A lower bound from overlapping impurity models for an acyclic C₁₄H₁₆ hydrocarbon in the Hubbard model

The molecule is C₁₄H₁₆, with the SMILES C=CC=CC(C=CC=C)=CC(=C)C=C. Its 14 carbons, numbered in that order, have one π orbital each, and the 13 bonds are 1–2–…–9, 10–11–12, 13–14, 5–10 and 11–13. The Hamiltonian is H = −t Σ hᵢⱼ + U Σ nᵢ↑nᵢ↓, where hᵢⱼ = Σσ (c†ᵢσ cⱼσ + h.c.) hops along a bond. Here t = 1 and U = 2, so energies are in units of t.

We bound E₀, the lowest energy of this finite lattice model with 14 π electrons, by writing H as small impurity models plus free electrons.

Bounds are rounded outwards (lower ones down, upper ones up). Gaps and their percentages come from the printed numbers.

The Hückel levels are ±2.147, ±1.768, ±1.618, ±1.278, ±0.745, ±0.618 and ±0.277, so 14 free electrons close a shell below a gap of 0.554. The best determinant found, which breaks spin symmetry with |n↑ − n↓| up to 0.65, gives −10.083 and a matrix-product state of bond dimension 320 gives E₀ ≤ −11.141. The difference, 1.058, serves as the correlation energy.

Let P be the spin-summed density matrix of free electrons at a temperature τ. For τ = 0.5, the best of seven tried for single atoms, the chemical potential is 0.00 and the occupations, each rounded from its full value, are 1.97, 1.94, 1.92, 1.86, 1.63, 1.55, 1.27, 0.73, 0.45, 0.37, 0.14, 0.08, 0.06 and 0.03. In P, atom i is tied to just one other orbital, its bath fᵢ ∝ Σ Pᵢⱼcⱼ over j ≠ i. Since 2n↑n↓ = (n − 1)² + (n − 1), we take from H, for each atom, the two-orbital piece (nᵢ − 1)² − vΣσ(c†ᵢσfᵢσ + h.c.), with fᵢ normalized. What remains has no interaction, and the lowest energies of all the parts add up to a lower bound, although the fᵢ overlap. A piece's lowest energy is 0.5 − √(0.25 + 4v²). Below, fᵢ is row i of 100P, rounded and without its smallest entries, for the first of the equivalent atoms; v is tuned; and the slack is the piece's mean in the symmetry-averaged trial state less its bound.

atoms | fᵢ ∝ | v | energy ≥ | slack
1, 9 | 65c₂ − 12c₄ | 0.35 | −0.3603 | 0.054
2, 8 | 65c₁ + 53c₃ − 7c₅ | 0.62 | −0.8371 | 0.052
3, 7 | 58c₄ + 53c₂ − 8c₆ − 8c₁₀ | 0.47 | −0.5648 | 0.087
4, 6 | 58c₃ + 49c₅ − 12c₁ − 8c₇ − 6c₁₁ | 0.46 | −0.5471 | 0.072
5 | 51c₁₀ + 49c₄ + 49c₆ − 8c₁₂ − 7c₂ − 7c₈ − 6c₁₃ | 0.65 | −0.8929 | 0.094
10 | 51c₅ + 49c₁₁ − 10c₁₄ − 8c₃ − 8c₇ | 0.39 | −0.4265 | 0.113
11 | 58c₁₂ + 49c₁₀ + 46c₁₃ − 6c₄ − 6c₆ | 0.69 | −0.9678 | 0.073
12 | 58c₁₁ − 12c₁₄ − 8c₅ | 0.26 | −0.2214 | 0.085
13 | 68c₁₄ + 46c₁₁ − 6c₅ | 0.57 | −0.7449 | 0.043
14 | 68c₁₃ − 12c₁₂ − 10c₁₀ | 0.4 | −0.4434 | 0.028

The 14 pieces add up to at least −8.3155. H's one-body matrix less theirs has eigenvalues e = ±0.895, ±0.518, ±0.429, ±0.160, ±0.005, ±0.003 and ±0.001, and the remainder is Σ e(n − 1) over those orbitals. With 14 electrons Σ e(n − 1) is at least −4.023, so E₀ ≥ −4.023 − 8.3155 = −12.3385. The 14 pieces' slacks add up to 0.966, which is 81% of the 1.1975 between this and the upper bound. The pieces take so much hopping that the gap at the Fermi level shrinks from 0.554 to almost nothing in the remainder.

With P unrounded, τ sets how far the baths reach. A piece can also be a bond with its baths (orthogonalized to it and each other), any one-body terms and tuned shares of U. Each bound is found and verified in about 0.2 s for atoms and 0.8 s for bonds, and gaps are shares of the correlation energy.

τ | neighbours' share of Σ Pᵢⱼ², i ≠ j | E₀ ≥ from 14 atoms | gap | E₀ ≥ from 13 bonds | gap
0.1 | 86% | −12.879 | 164% | −11.600 | 43%
0.2 | 90% | −12.549 | 133% | −11.632 | 46%
0.3 | 94% | −12.373 | 116% | −11.602 | 44%
0.5 | 97% | −12.321 | 112% | −11.506 | 34%
0.7 | 99% | −12.425 | 121% | −11.469 | 31%
1 | 99.6% | −12.596 | 138% | −11.506 | 34%
2 | >99.9% | −12.833 | 160% | −11.604 | 44%

At τ = 0.7, the 14 connected triples with their baths (up to six orbitals, 31 s) give E₀ ≥ −11.282, a gap of 13%. Without baths, the bounds and gaps are −16.902 (545%) for atoms, −14.626 (329%) for bonds, −12.487 (127%) for triples and −11.720 (55%) for connected sets of four. At best, −11.282 ≤ E₀ ≤ −11.141. At other U, the best of those temperatures give:

U | best determinant | E₀ ≤ | τ | E₀ ≥ from atoms | gap | τ | E₀ ≥ from bonds | gap
0.5 | −15.151 | −15.229 | 0.2 | −15.422 | 247% | 0.1 | −15.272 | 55%
1 | −13.401 | −13.714 | 0.3 | −14.234 | 166% | 0.1 | −13.849 | 43%
4 | −6.068 | −7.618 | 1 | −9.442 | 118% | 1 | −8.058 | 28%
8 | −3.195 | −4.360 | 2 | −5.958 | 137% | 2 | −4.697 | 29%